How strongly can electrons and light ions of charge 2 bind?

Electrons of charge −1 and mass 1 neutralize ions of charge 2 and principal masses 4, 4 and 40, in three dimensions, with Coulomb forces, in Hartree units. Both are fermions, whose numbers of flavours (spins and valleys, electrons first) are (2, 2), (4, 8), (8, 1), (12, 4) or (12, 8). We bound e, the least energy per ion over all numbers of particles.

The ratios of lower to upper bounds come from the printed numbers, and are rounded up.

Freeze one species, and let the other, with ν flavours and density ρ, move among them. By the Lieb–Thirring inequality its kinetic energy is at least K∫ρ^(5/3), with K = 0.3(6π²/(1.456ν))^(2/3)/m, where the geometric mean mass m is 1 for electrons and 8.618 for ions. Each step is rounded to the safe side.

Baxter's inequality bounds the whole Coulomb energy by −pΣ1/Dᵢ, Dᵢ being a moving particle's distance to the nearest frozen one, and p = 5 for electrons or 8 for ions. Add and subtract μ for each moving particle. Minimizing over ρ, the well (p/r − μ)₊ around each frozen particle costs at most w/√μ, with w = (π²/2)(0.6/K)^(3/2)p³. So e ≥ −2μ − w/√μ for electrons, and −μ − 2w/√μ for ions.

Flavours | (2, 2) | (4, 8) | (8, 1) | (12, 4) | (12, 8)
electrons move: K | 2.235 | 1.408 | 0.8869 | 0.6769 | 0.6769
w | 85.81 | 171.6 | 343.3 | 514.8 | 514.8
best μ | 7.72 | 12.3 | 19.5 | 25.5 | 25.5
e ≥ | −46.4 | −73.6 | −117 | −153 | −153
ions move: K | 0.2593 | 0.1029 | 0.4116 | 0.1633 | 0.1029
w | 8894 | 35575 | 4447 | 17795 | 35575
best μ | 429 | 1080 | 270 | 682 | 1080
e ≥ | −1288 | −3246 | −812 | −2045 | −3246

Thomas–Fermi theory keeps the screening. By Teller's theorem its molecules lie above their separate atoms. For an atom of charge z, any screened potential zχ(br)/r with χ(0) = 1 gives E ≥ −1.6π(0.6/K)^(3/2)z^(5/2)I/√b − z²bJ/2, with I = ∫χ^(5/2)dy/√y and J = ∫χ′²dy. The best b turns that into −cz^(7/3)/K.

χ(y) | I, a Beta function | J | c ≤
(1 − y)⁴, cut at 1 | B(1/2, 11) = 0.5405 | 16/7 | 2.309
(1 − y)⁷, cut at 1 | B(1/2, 37/2) = 0.4149 | 49/13 | 2.287
(1 + y)^(−1/2) | B(1/2, 3/4) = 2.396 | 1/8 | 2.365
(1 + y)^(−2) | B(1/2, 9/2) = 0.8590 | 4/5 | 2.216

By the Lieb–Oxford inequality, exchange and correlation gain at most 1.64∫ρ^(4/3). A share x of the kinetic energy caps that at 1.64²/(4xK) for each moving particle (all for unit charge; moving ions have z = 1/2, and 16 times the energy). So e ≥ −a/(1 − x) − s/x, which at best is −(√a + √s)², with the atoms' a = 11.17/K and s = 1.3448/K for electrons, and 14.08/K and 10.7584/K for ions. Finally, split H = (T₁ + θV) + (T₂ + (1 − θ)V) to use both kinetic energies. Bounds −A and −B go with the coupling's square, so e ≥ −θ²A − (1 − θ)²B, or −AB/(A + B) at best.

Flavours | (2, 2) | (4, 8) | (8, 1) | (12, 4) | (12, 8)
electrons move: a | 4.998 | 7.934 | 12.60 | 16.51 | 16.51
s | 0.6018 | 0.9552 | 1.517 | 1.987 | 1.987
e ≥ | −9.07 | −14.4 | −22.9 | −30.0 | −30.0
ions move: a | 54.31 | 136.9 | 34.21 | 86.23 | 136.9
s | 41.50 | 104.6 | 26.14 | 65.89 | 104.6
e ≥ | −191 | −481 | −121 | −303 | −481
electrons' θ, by Teller | 0.95 | 0.97 | 0.84 | 0.91 | 0.94
e ≥, both, by Baxter | −44.8 | −72.0 | −103 | −143 | −147
e ≥, both, by Teller | −8.66 | −14.0 | −19.3 | −27.3 | −28.3

From above, distant atoms with two electrons in one spherical 1s orbital and the direction-averaged reduced mass 40/47 give e ≤ −2.423. Fermi seas at ion density n give tn^(2/3) − un^(1/3), or −u²/(4t) at best.

Flavours | (2, 2) | (4, 8) | (8, 1) | (12, 4) | (12, 8)
t, kinetic | 9.449 | 5.875 | 4.147 | 2.971 | 2.893
u, exchange | 4.510 | 3.146 | 4.511 | 3.127 | 2.693
e ≤, seas | −0.538 | −0.421 | −1.22 | −0.822 | −0.626
best lower/best upper | 3.58 | 5.78 | 7.97 | 11.3 | 11.7

So the matter is stable, and its binding is known to within a factor that runs from 3.58 to 11.7.